He⁺, 5 bohr off the centre of a cavity of radius 10, m = 2: a lower bound from the local energy, built term by term

An electron moves at distance a from a nucleus A of charge 2, fixed on the z axis at z = −2.5. Its distance from the point B on that axis at z = 2.5 is b, and a hard wall confines it to b ≤ 10. E is the lowest level with angular momentum 2 about the z axis. In atomic units
  H = −∇²/2 + V, with V = −2/a.
A large variational calculation gives E ≈ −0.196483 (computed). The task is to prove a lower bound without a basis set.

The configurations are |a − b| ≤ 5 ≤ a + b with b ≤ 10. Let c = (a² + b² − 25)/(2ab), the cosine of the angle between the directions to A and B. The lowest state is unique and has no nodes beyond those that its symmetry forces, so it is χ times a function of a and b, where χ = (x + iy)². As ∇²χ = 0, ∇²(χf) = χΔf, where Δf = ∇²f + 2∇χ·∇f/χ. Then
  |∇a|² = 1, |∇b|² = 1, ∇a·∇b = c, Δa = 6/a, Δb = 6/b.

The local energy of φ = χ exp(−S) is
  W = Hφ/φ = V + ΔS/2 − |∇S|²/2.
For any state ψ of this form, integration by parts gives ⟨ψ|H − W|ψ⟩ = ∫|∇ψ − ψ∇φ/φ|²/2 ≥ 0, so E ≥ inf W (Barta's inequality). Here S must be finite inside the region. It may have cusps, but no kink across a surface, which would add a delta function to W. W is concave in the coefficients of S, so optimizing them is a convex problem with one constraint for each configuration, and only a few constraints are active. Adding a multiple of f to S changes W at the rate Δf/2 − ∇S·∇f. It can raise the best bound by at most its coefficient times the sum of these rates, weighted by the active constraints' Lagrange multipliers. Limits are for ε → 0⁺. Where W diverges, the constraint is that its leading coefficient is not negative, and the rates are those of that coefficient. The rates use the printed coefficients. Multipliers and optimized values are only computed. The multipliers add up to 1, apart from those where W diverges, and negligible ones are left out. “Proved” means that W ≥ the bound, with its denominators cleared, was verified rigorously for all configurations by Bernstein subdivision. Proved bounds are rounded down, and the gaps and their percentages come from the bounds and E as printed.

Start with S = αa + β ln(100 − b²), for which
  W = (3α − 2)/a − α²/2 − 7β/(100 − b²) + 2αβbc/(100 − b²) − 2(β² + β)b²/(100 − b²)².
With β = 0 and α = 0.667, E ≥ −0.223 is proved, which leaves a gap of 0.027 to the computed E.
At the optimum, the active constraints are:
  (1) a = 3.1, b = 8.1 (on the axis, on the side of A): multiplier 0.58
  (2) a = 12.5, b = 7.5 (on the axis, on the side of B): multiplier 0.37
  (3) a = 8, b = 8: W = −α²/2 + 103αβ/288 − 8β²/81 + 3α/8 − 95β/324 − 1/4, multiplier 0.05
Constraint (1) lies on a = b − 5, where
  W = −7β/(100 − b²) − 2βb²/(100 − b²)² + (3α − 2)/(b − 5) − (α − 2βb/(100 − b²))²/2.

Each new term comes from a scan of simple ones, with constants sized from the variational wave function. Every candidate in turn is added, with all the coefficients roughly optimized, and one is picked by how much of the gap it closes, with a penalty for a long Δf. The other candidates shown are sampled afterwards, favouring those that gain, but leaving out any that beat it or nearly tie. Pairs of the candidates shown are tried too, though some may be skipped. A pair is kept only if it looks clearly better than those tried that include the term picked and have no tiny coefficient. The search also tries dropping a term that it added earlier, or changing any constant in it. These tries are reported only when they are adopted.

Round 1. About 40 candidates are tried for a term γf, including these:
  f = (a² − b²)², Δf = 200.
  f = a²/(50 + a²), Δf = 14/(50 + a²) − 22a²/(50 + a²)² + 8a⁴/(50 + a²)³.
  f = ln(150 − b²), Δf = −14/(150 − b²) − 4b²/(150 − b²)².
One more from the sample is left out, because its weighted sum of rates is unreliable.
With all the coefficients optimized again:
  f | rates at (1), (2), (3) | weighted sum | best γ | bound
  (a² − b²)² | −650, −1200, 100 | −820 | −0.000017 | −0.2176
  a²/(50 + a²) | 0.031, −0.015, −0.023 | 0.011 | no gain (meaning under about 1% of what is left to gain)
  ln(150 − b²) | 0.027, 0.019, 0.0012 | 0.023 | 1.3 | −0.2171
Keep ln(150 − b²), so that S = αa + β ln(100 − b²) + γ ln(150 − b²).
With γ = 1.3, β = −1 and α = 0.667, E ≥ −0.218 is proved, which leaves a gap of 0.022.
At the optimum, the active constraints are:
  (1) a = 10.4, b = 5.4 (on the axis, on the side of B): multiplier 0.97
  (2) a = 0.2, b = 5.2 (on the axis, on the side of A): multiplier 0.03
  (3) a = 5, b = 10 − ε (at the wall, on the axis, on the side of A): ε²W → −β²/2 − β/2, multiplier 0.0092
Constraint (1) lies on a = 5 + b, where
  W = −7β/(100 − b²) − 2βb²/(100 − b²)² − 7γ/(150 − b²) − 2γb²/(150 − b²)² + (3α − 2)/(5 + b) − (α − 2βb/(100 − b²) − 2γb/(150 − b²))²/2.

Round 2. About 40 candidates are tried for a term δf, including these:
  f = ab², Δf = 14a + 6b²/a + 4bc.
  f = b, Δf = 6/b. It makes εW → 3δ at a = 5 + ε, b = ε, so δ ≥ 0.
  f = a²/(10 + a), Δf = 14/(10 + a) − 10a/(10 + a)² + 2a²/(10 + a)³.
  f = b²/(5 + a)², Δf = 14/(5 + a)² − 12b²/(a(5 + a)³) − 8bc/(5 + a)³ + 6b²/(5 + a)⁴.
  f = ln(400 + a² − b²), Δf = −100/(400 + a² − b²)².
  f = (a² − b²)².
  f = b²/(2 + a), Δf = 14/(2 + a) − 6b²/(a(2 + a)²) − 4bc/(2 + a)² + 2b²/(2 + a)³.
With all the coefficients optimized again:
  f | rates at (1), (2), (3) | weighted sum | best δ | bound
  ab² | −7.5, 400, 0 | 4.7 | 0.000059 | −0.2169
  b | −0.15, −0.12, 0 | −0.15 | no gain
  a²/(10 + a) | −0.30, 0.65, 0 | −0.27 | −0.045 | −0.2152
  b²/(5 + a)² | −0.00025, −5.5, 0 | −0.17 | −0.036 | −0.2139
  ln(400 + a² − b²) | −0.015, 0.018, 0 | −0.014 | −0.72 | −0.2157
  (a² − b²)² | −1000, −280, 0 | −980 | −0.000030 | −0.2063
  b²/(2 + a) | −0.024, −80, 0 | −2.4 | −0.0033 | −0.2140
Keep (a² − b²)², so that S = αa + β ln(100 − b²) + γ ln(150 − b²) + δ(a² − b²)².
With δ = −0.00003, γ = 1.1, β = −1 and α = 0.667, E ≥ −0.2064 is proved, which leaves a gap of 0.0099.
At the optimum, the active constraints are:
  (1) a = 7.25, b = 6.53 (on the side of B): multiplier 0.9
  (2) a = 0.83, b = 5.83 (on the axis, on the side of A): multiplier 0.1
  (3) a = 5, b = 10 − ε (at the wall, on the axis, on the side of A): ε²W → −β²/2 − β/2, multiplier 0.023

Round 3. Try other constants in the term ln(150 − b²), written as ln(100 + k − b²):
  k = 10: −0.2121
  k = 20: −0.2097
  k = 100: −0.2040
  k = 300: −0.2035
Keep k = 300, so that S = αa + β ln(100 − b²) + γ ln(400 − b²) + δ(a² − b²)².
With δ = −0.000034, γ = 2.9, β = −0.914 and α = 0.667, E ≥ −0.2037 is proved, which leaves a gap of 0.0072.
At the optimum, the active constraints are:
  (1) a = 5.05, b = 4.32 (on the side of B): multiplier 0.65
  (2) a = 9.7, b = 8.3 (on the side of B): multiplier 0.31
  (3) a = 0.4, b = 5.4 (on the axis, on the side of A): multiplier 0.04

Round 4. About 40 candidates are tried for a term ηf, including these:
  f = ln(10 + a), Δf = 6/(a(10 + a)) − 1/(10 + a)².
  f = ab².
  f = b²/(2 + a).
  f = a²b², Δf = 14a² + 14b² + 8abc.
  f = a⁴, Δf = 36a².
  f = b. It makes εW → 3η at a = 5 + ε, b = ε, so η ≥ 0.
  f = ln(150 − b²).
With all the coefficients optimized again:
  f | rates at (1), (2), (3) | weighted sum | best η | bound
  ln(10 + a) | −0.0078, −0.034, 0.65 | 0.010 | 0.89 | −0.2010
  ab² | 23, −110, 210 | −11 | −0.000056 | −0.2032
  b²/(2 + a) | 0.60, −0.44, −34 | −1.1 | −0.0017 | −0.2025
  a²b² | 150, −1300, 200 | −300 | −0.0000044 | −0.2029
  a⁴ | 110, −1800, 2.7 | −490 | −0.0000037 | −0.2028
  b | 0.37, −0.55, −0.15 | 0.064 | 0.0040 | −0.2034
  ln(150 − b²) | −0.034, 0.080, 0.00083 | 0.0027 | 0.29 | −0.2029
Keep ln(10 + a), so that S = αa + β ln(100 − b²) + γ ln(400 − b²) + δ(a² − b²)² + η ln(10 + a).
With η = 0.9, δ = −0.000054, γ = 2.4, β = −0.939 and α = 0.588, E ≥ −0.2012 is proved, which leaves a gap of 0.0047.

So far, S = 0.588a − 0.939 ln(100 − b²) + 2.4 ln(400 − b²) − 0.000054(a² − b²)² + 0.9 ln(10 + a)
gives E ≥ −0.2012. The gap is 18% of the first one. Optimized, all the terms give −0.2010, and leaving out one that was added earlier would give:
  without ln(400 − b²): −0.2084
  without (a² − b²)²: −0.218

The search went further. Those steps are left out, as each gained little or was not proved, but they did lead to a better bound. The best one proved is E ≥ −0.2005, which leaves a gap of 0.0040, and comes from
  S = 0.6088a − 0.954 ln(100 − b²) + 2.1 ln(400 − b²) − 0.000037(a² − b²)² + 0.6 ln(10 + a) − 0.0002b⁴/(5 + a).